Classical Heisenberg spins on the hyperoctagon lattice, with J₁, J₂, J₃ and J₄

The infinite hyperoctagon lattice has sites (1,0,−1), (0,0,0), (−1,1,0), (0,−1,1), repeated with periods (2,2,2), (2,−2,2) and (−2,2,2), with metric R² = x² + y² + z². Each site has a classical unit vector S in three dimensions, and H = Σ J Sᵢ·Sⱼ, counting each pair once, with couplings labelled by symmetry class.

class | R² | example | pairs per site
1 | 2 | (0,0,0) to (−1,1,0) | 3/2
2 | 6 | (2,1,−1) to (0,0,0) | 3
3 | 10 | (0,0,0) to (3,1,0) | 3
4 | 12 | (0,0,0) to (−2,2,2) | 3

Bound the ground-state energy per site, E₀, for (J₁, J₂, J₃, J₄) = (6, 1, −1, 1), (6, −2, 1, −3), (−6, −2, 1, 1) and (6, −1, −1, −1).

Decimal bounds are rounded outwards (lower ones down, upper ones up). Gaps come from the printed bounds.

The Luttinger–Tisza method relaxes |S| = 1 on every site to ⟨|S|²⟩ = 1 on average. The energy is then a quadratic form in Fourier modes, so E₀ ≥ min λ(k), where λ is the lowest eigenvalue of Λ = ½ Σ J e^(ik·r), summed over the separations r from one sublattice to another. Here k·r = ux + vy + wz, and the sublattices are those of (0,0,0), (0,−1,1), (1,0,−1) and (−1,1,0). The nonzero upper entries are
Λ₁₁ = J₄(cos(2u+2v−2w) + cos(2u−2v+2w) + cos(2u−2v−2w))
Λ₁₂ = (1/2)J₁ e^(i(−v+w)) + (1/2)J₂(e^(i(2u+v−w)) + e^(i(−2u+v−w))) + (1/2)J₃(e^(i(3v+w)) + e^(i(−v−3w)))
Λ₁₃ = (1/2)J₁ e^(i(u−w)) + (1/2)J₂(e^(i(−u+2v+w)) + e^(i(−u−2v+w))) + (1/2)J₃(e^(i(u+3w)) + e^(i(−3u−w)))
Λ₁₄ = (1/2)J₁ e^(i(−u+v)) + (1/2)J₂(e^(i(u−v+2w)) + e^(i(u−v−2w))) + (1/2)J₃(e^(i(3u+v)) + e^(i(−u−3v)))
Λ₂₂ = J₄(cos(2u+2v+2w) + cos(2u+2v−2w) + cos(2u−2v+2w))
Λ₂₃ = (1/2)J₁ e^(i(−u−v)) + (1/2)J₂(e^(i(u+v+2w)) + e^(i(u+v−2w))) + (1/2)J₃(e^(i(3u−v)) + e^(i(−u+3v)))
Λ₂₄ = (1/2)J₁ e^(i(u+w)) + (1/2)J₂(e^(i(−u+2v−w)) + e^(i(−u−2v−w))) + (1/2)J₃(e^(i(u−3w)) + e^(i(−3u+w)))
Λ₃₃ = J₄(cos(2u+2v+2w) + cos(2u+2v−2w) + cos(2u−2v−2w))
Λ₃₄ = (1/2)J₁ e^(i(−v−w)) + (1/2)J₂(e^(i(2u+v+w)) + e^(i(−2u+v+w))) + (1/2)J₃(e^(i(3v−w)) + e^(i(−v+3w)))
Λ₄₄ = J₄(cos(2u+2v+2w) + cos(2u−2v+2w) + cos(2u−2v−2w))

Symmetric points of the zone, with some exact eigenvalues, are:
k₁ = (0°, 0°, 0°): (6J₄ − J₁ − 2J₂ − 2J₃)/2 (×3), (3J₁ + 6J₂ + 6J₃ + 6J₄)/2
k₂ = (90°, 0°, 0°): (6J₂ − 3J₁ − 6J₃ − 6J₄)/2, (J₁ − 2J₂ + 2J₃ − 6J₄)/2 (×3)
k₃ = (45°, 45°, 0°): (J₁ − 2J₂ − 2J₃ − 2J₄)/2, (2J₃ + 2J₄ − J₁ − 2J₂)/2, and two more
k₄ = (45°, 45°, 45°)

For (6, 1, −1, 1), in terms of each class's mean C = ⟨Sᵢ·Sⱼ⟩, the energy per site is E = 9C₁ + 3C₂ − 3C₃ + 3C₄ ≥ −18. A squared sum of the spins a, b, c, … of a cluster is never negative, and averaging it over the cluster's symmetry images constrains these means. Brackets give the classes of its pairs. Elaborate squares can do better than simple ones, but are listed only where they match the best bound from λ.
On the tetrahedron a (1,−1,−2), b (2,2,−2), c (0,0,0), d (3,1,0) [ac, bd in class 2; ab, cd in 3; ad, bc in 4], ⟨|a − b − c + d|²⟩ = 4 − 4C₂ − 4C₃ + 4C₄, so L₁ = 1 − C₂ − C₃ + C₄ ≥ 0.
On the centred triangle a (1,0,−1), b (0,0,0), c (−1,1,0), d (0,−1,1) [ab, bc, bd in 1; ac, ad, cd in 2], L₂ = ⟨|a + 2b + c + d|²⟩ = 7 + 12C₁ + 6C₂ ≥ 0.
On the tetrahedron a (1,0,−1), b (0,0,0), c (3,1,0), d (0,3,1) [ab in 1; ac in 2; bc, bd in 3; ad, cd in a further class 5, with R² = 14], L₃ = ⟨|a + 2b − c − d|²⟩ = 7 + 4C₁ − 2C₂ − 8C₃ ≥ 0.
On the tetrahedron a (1,0,−1), b (0,0,0), c (−1,1,0), d (−1,2,1) [ab, bc, cd in 1; ac, bd in 2; ad in 4], ⟨|a + b + c + d|²⟩ = 4 + 6C₁ + 4C₂ + 2C₄, so L₄ = 2 + 3C₁ + 2C₂ + C₄ ≥ 0. So E + 8 = (3/2)L₁ + (5/16)L₂ + (3/16)L₃ + (3/2)L₄ ≥ 0.
In floating point, λ = 0, −6, −6.8102, −6.9282 at the symmetric points. The least found is −7.0599, at k = (45°, 45°, 33.7°). A grid of N steps along each reciprocal period misses at most B(2π/N)²/8, where B sums bounds on Λ's second derivatives in those phases. With B = 117/8, the grids N = 8, 64, 8192 (refined only where needed, in interval arithmetic) have the least λ = −6.9905, −7.0599, −7.0599, and so prove E₀ ≥ −8.2, −7.078, −7.0600, in 7 s. The eigenvector there would need |S|² = (0.41, 1.59, 1.59, 0.41) on the sublattices.
Coplanar spins at azimuth k·r + φ on the site at r (one φ for each sublattice), with k = (51.1°, 51.1°, 51.1°), φ = (0°, 180°, 180°, 180°), all at polar angle 90° (as whenever none is given), have C = (−0.60566, 0.12799, 0.34968, −0.00944) and E ≤ −6.1443. Noncoplanar spins, optimized in the 16-site cell with periods (4,4,0), (4,0,4), (0,4,4) (directions not listed), have C = (−0.57735, 0, 0.57735, 0) and E ≤ −6.9282. So −7.0600 ≤ E₀ ≤ −6.9282. Relative to the size of the upper bound, the gaps were 160% (bonds), 15% (squares) and 1.9% (Luttinger–Tisza). The lower bound used only ⟨|S|²⟩ = 1, so it holds for every mode. The uniform mode has eigenvalue 12, so at magnetization M, E ≥ −7.0600 + 19.06M², and a field h ≥ 38.12, which adds −hM, saturates the spins.

For (6, −2, 1, −3), E = 9C₁ − 6C₂ + 3C₃ − 9C₄ ≥ −27.
On (0,0,0), (−1,1,0), (1,−1,2) [ab in 1; ac in 2; bc in 4], L₅ = ⟨|a + b − c|²⟩ = 3 + 2C₁ − 2C₂ − 2C₄ ≥ 0.
On the sites of L₁, ⟨|a + b − c − d|²⟩ = 4 − 4C₂ + 4C₃ − 4C₄, so L₆ = 1 − C₂ + C₃ − C₄ ≥ 0.
On the tetrahedron a (2,1,−1), b (0,0,0), c (−1,1,0), d (0,−1,1) [bc, bd in 1; ab, cd in 2; ac in 3; ad in 4], ⟨|b + c + d − a|²⟩ = 4 + 4C₁ − 2C₃ − 2C₄, so L₇ = 2 + 2C₁ − C₃ − C₄ ≥ 0. So E + 55/4 = (1/4)L₂ + (3/2)L₅ + (9/2)L₆ + (3/2)L₇ ≥ 0.
Here λ = −11, −9, −8.0828, −3.4641 at the symmetric points. The least found is −12.2593, at k = (19.5°, 0°, 0°). With B = 117/4, the grids N = 8, 64, 8192 have the least λ = −12.2354, −12.2591, −12.25926, and so prove E₀ ≥ −14.5, −12.295, −12.2593, in 1 s.
Coplanar spins with k = (19.5°, 0°, 0°), φ = (0°, 180°, 90°, −90°) have C = (−0.5559, −0.0365, −0.1604, 0.7771) and E ≤ −12.2592. So −12.2593 ≤ E₀ ≤ −12.2592. The gaps were 120% (bonds), 12% (squares) and 0.00082% (Luttinger–Tisza, all from the grid and rounding).

For (−6, −2, 1, 1), E = −9C₁ − 6C₂ + 3C₃ + 3C₄ ≥ −21.
On the tetrahedron a (1,0,−1), b (2,1,−1), c (0,0,0), d (−1,1,0) [ab, ac, cd in 1; ad, bc in 2; bd in 3], ⟨|a − b + c − d|²⟩ = 4 − 2C₁ − 4C₂ + 2C₃, so L₈ = 2 − C₁ − 2C₂ + C₃ ≥ 0.
On the sites of L₇, L₉ = ⟨|a − 2b + c + d|²⟩ = 7 − 8C₁ − 2C₂ + 2C₃ + 2C₄ ≥ 0.
On the sites of L₅, L₁₀ = ⟨|b + c − a|²⟩ = 3 − 2C₁ − 2C₂ + 2C₄ ≥ 0. So E + 21/2 = (3/2)L₈ + (3/4)L₉ + (3/4)L₁₀ ≥ 0.
Here λ = −9, −3, −8.7082, −6.9282 at the symmetric points. The least found is −9.2986, at k = (30.6°, 7.5°, 7.4°). With B = 69/4, the grids N = 8, 64, 128 have the least λ = −9.2979, −9.2986, −9.2986, and so prove E₀ ≥ −10.7, −9.320, −9.3038, in 10 s.
Coplanar spins with k = (32.1°, 0°, 0°), φ = (0°, 0°, 0°, 0°) have C = (0.8980813, 0.7098250, 0.5791292, 0.4352311) and E ≤ −9.2986. So −9.3038 ≤ E₀ ≤ −9.2986. The gaps were 126% (bonds), 13% (squares) and 0.056% (Luttinger–Tisza, all from the grid and rounding).

For (6, −1, −1, −1), E = 9C₁ − 3C₂ − 3C₃ − 3C₄ ≥ −18.
On the sites of L₇, L₁₁ = ⟨|2b + c + d − a|²⟩ = 7 + 8C₁ − 2C₂ − 2C₃ − 2C₄ ≥ 0.
On a (1,0,−1), b (−2,1,−1), c (0,0,0), d (−1,1,0), e (0,−1,1), f (−1,2,1) [ac, bd, cd, ce, df in 1; ad, ae, bc, bf, cf, de in 2; ab, ef in 3; af, be in 4], ⟨|a − b + c − d + e − f|²⟩ = 6 + 6C₁ − 4C₂ − 4C₃ − 4C₄, so L₁₂ = 3 + 3C₁ − 2C₂ − 2C₃ − 2C₄ ≥ 0. So E + 81/10 = (9/10)L₁₁ + (3/5)L₁₂ ≥ 0.
Here λ = −4, −6, −7.7082, −6.9282 at the symmetric points. The least found is −7.7131, at k = (52.6°, 30.4°, 22.9°). With B = 117/8, the grids N = 8, 64 have the least λ = −7.7124, −7.7131, and so prove E₀ ≥ −8.9, −7.731, in 5 s.
Coplanar spins with k = (39.7°, 0°, 0°), φ = (0°, 180°, 90°, −90°) have C = (−0.75918, 0.36453, −0.25500, 0.18395) and E ≤ −7.7130. So −7.731 ≤ E₀ ≤ −7.7130. The gaps were 133% (bonds), 5.0% (squares) and 0.23% (Luttinger–Tisza, all from the grid and rounding).